Adding strictly correlated electrons to 6 sites of a triangular lattice

A finite lattice model has any number of electrons, at most one per site. Along two unit vectors at 60°, the sites are A (1,0), B (0,1), C (1,1), D (1,2), E (2,2), F (1,3):

   A
  B C
     D E
      F

The Coulomb pair energy 36/r is rounded to w = 36, 21, 18, 14, 12 at squared distances r² = 1, 3, 4, 7, 9. For 0 ≤ x ≤ 1 the mean occupations are ρ = A 0.9, B x, C 0.4, D 0.3, E x, F 0.8. A plan is a mixture of configurations (lists of occupied sites) with these means, and V(x) is the least mean repulsion of any plan.

The pair energies are
   B  C  D  E  F
A 36 36 18 14 12
B    36 21 14 14
C       36 21 18
D          36 36
E             36

Lower bounds. For a potential u on the sites, let c be the least of repulsion minus summed u over the 64 configurations. Averaging over a plan gives V(x) ≥ c + Σ u_i ρ_i(x), a line of slope u_B + u_E. Each u below is optimal at the stated x, and a configuration that attains c is in brackets.
1. At x = 0, u = (48, 50, 54, 54, 48, 48) has c = 62 − 146 = −84 (ABF) and Σuρ = 119.4 + 98x, so V ≥ 35.4 + 98x.
2. At x = 1, u = (98, 100, 111, 111, 100, 98) has c = 237 − 507 = −270 (ABCEF) and Σuρ = 244.3 + 200x, so V ≥ −25.7 + 200x.
3. Lines 1 and 2 cross at x ≈ 0.60, where u = (69, 71, 82, 82, 71, 69) has c = 139 − 293 = −154 (ABDE) and Σuρ = 174.7 + 142x, so V ≥ 20.7 + 142x.
4. Lines 1 and 3 cross at x ≈ 0.33, where u = (62, 64, 68, 68, 64, 62) has c = 126 − 252 = −126 (ABEF) and Σuρ = 153 + 128x, so V ≥ 27 + 128x.
5. Lines 2 and 3 cross at x = 0.8, where u = (98, 100, 111, 96, 85, 83) has c = 237 − 477 = −240 (ABCEF) and Σuρ = 227.8 + 185x, so V ≥ −12.2 + 185x.
6. Lines 1 and 4 cross at x = 0.28, where u = (50, 52, 56, 56, 52, 50) has c = 64 − 154 = −90 (ABE) and Σuρ = 124.2 + 104x, so V ≥ 34.2 + 104x.
7. Lines 3 and 4 cross at x = 0.45, where u = (69, 71, 75, 75, 64, 62) has c = 139 − 279 = −140 (ABDE) and Σuρ = 164.2 + 135x, so V ≥ 24.2 + 135x.
8. Lines 3 and 5 cross at x ≈ 0.77, where u = (84, 86, 97, 82, 71, 69) has c = 152 − 336 = −184 (ABCF) and Σuρ = 194.2 + 157x, so V ≥ 10.2 + 157x.
9. Lines 1 and 6 cross at x = 0.2, where u = (50, 50, 54, 54, 50, 48) has c = 64 − 150 = −86 (ABE) and Σuρ = 121.2 + 100x, so V ≥ 35.2 + 100x.

Upper bounds. At both ends, and wherever the highest line changes, a plan attains it:
x = 0: 0.3 ACF + 0.3 AF + 0.2 AD + 0.1 ADF + 0.1 CF costs 0.3·66 + 0.3·12 + 0.2·18 + 0.1·66 + 0.1·18 = 35.4.
Lines 1 and 9, x = 0.2/2 = 0.1: 0.4 ACF + 0.2 ADF + 0.2 AF + 0.1 AD + 0.1 BE costs 0.4·66 + 0.2·66 + 0.2·12 + 0.1·18 + 0.1·14 = 45.2.
Lines 9 and 6, x = 1/4 = 0.25: 0.4 ACF + 0.3 ADF + 0.1 ABE + 0.1 BE + 0.05 ABF + 0.05 AEF costs 0.4·66 + 0.3·66 + 0.1·64 + 0.1·14 + 0.05·62 + 0.05·62 = 60.2.
Lines 6 and 4, x = 7.2/24 = 0.3: 0.3 ACF + 0.3 ADF + 0.2 ABE + 0.1 AEF + 0.1 BCF costs 0.3·66 + 0.3·66 + 0.2·64 + 0.1·62 + 0.1·68 = 65.4.
Lines 4 and 7, x = 2.8/7 = 0.4: 0.3 ACF + 0.2 ABEF + 0.2 ADF + 0.1 ABE + 0.1 ADE + 0.1 BCF costs 0.3·66 + 0.2·126 + 0.2·66 + 0.1·64 + 0.1·68 + 0.1·68 = 78.2.
Lines 7 and 3, x = 3.5/7 = 0.5: 0.3 ABEF + 0.3 ACF + 0.2 ADE + 0.1 ABDF + 0.1 BCF costs 0.3·126 + 0.3·66 + 0.2·68 + 0.1·137 + 0.1·68 = 91.7.
Lines 3 and 8, x = 10.5/15 = 0.7: 0.3 ABEF + 0.2 ABDE + 0.2 ACF + 0.1 ABDF + 0.1 ACEF + 0.1 BCEF costs 0.3·126 + 0.2·139 + 0.2·66 + 0.1·137 + 0.1·137 + 0.1·139 = 120.1.
Lines 8 and 5, x = 22.4/28 = 0.8: 0.3 ABEF + 0.2 ABDE + 0.2 ACEF + 0.1 ABCF + 0.1 ABDF + 0.1 BCEF costs 0.3·126 + 0.2·139 + 0.2·137 + 0.1·152 + 0.1·137 + 0.1·139 = 135.8.
Lines 5 and 2, x = 13.5/15 = 0.9: 0.3 ABEF + 0.2 ABCEF + 0.2 ABDE + 0.1 ABDF + 0.1 ACEF + 0.1 BCEF costs 0.3·126 + 0.2·237 + 0.2·139 + 0.1·137 + 0.1·137 + 0.1·139 = 154.3.
x = 1: 0.3 ABCEF + 0.3 ABEF + 0.2 ABDE + 0.1 ABDEF + 0.1 BCEF costs 0.3·237 + 0.3·126 + 0.2·139 + 0.1·237 + 0.1·139 = 174.3.
Mixing neighbouring plans attains it in between, so V is exact throughout. Its greatest sag below its end-to-end chord is 13.15, and relative to that the largest gap was 89% with 2 lines, 12% with 3, 11% with 4, 7.4% with 5 to 7 and 1.5% with 8.

At a kink two potentials are optimal, so their difference stops a combination of counts n from fluctuating:
x | slope | in every optimal plan
0.1 | 98 → 100 | n(AE) = 1
0.25 | 100 → 104 | n(BCDEF) = 2
0.3 | 104 → 128 | n(ABCDEF) = 3
0.4 | 128 → 135 | n(ABCD) = 2
0.5 | 135 → 142 | n(CDEF) = 2
0.7 | 142 → 157 | n(ABC) = 2
0.8 | 157 → 185 | n(ABCDEF) = 4
0.9 | 185 → 200 | n(DEF) = 2
For any bias b between 157 and 185, V(x) − bx is least at x = 0.8. Of the slope's overall rise of 102, the kinks where the total number is sharp carry 24 at x = 0.3 (three electrons) and 28 at x = 0.8 (four electrons).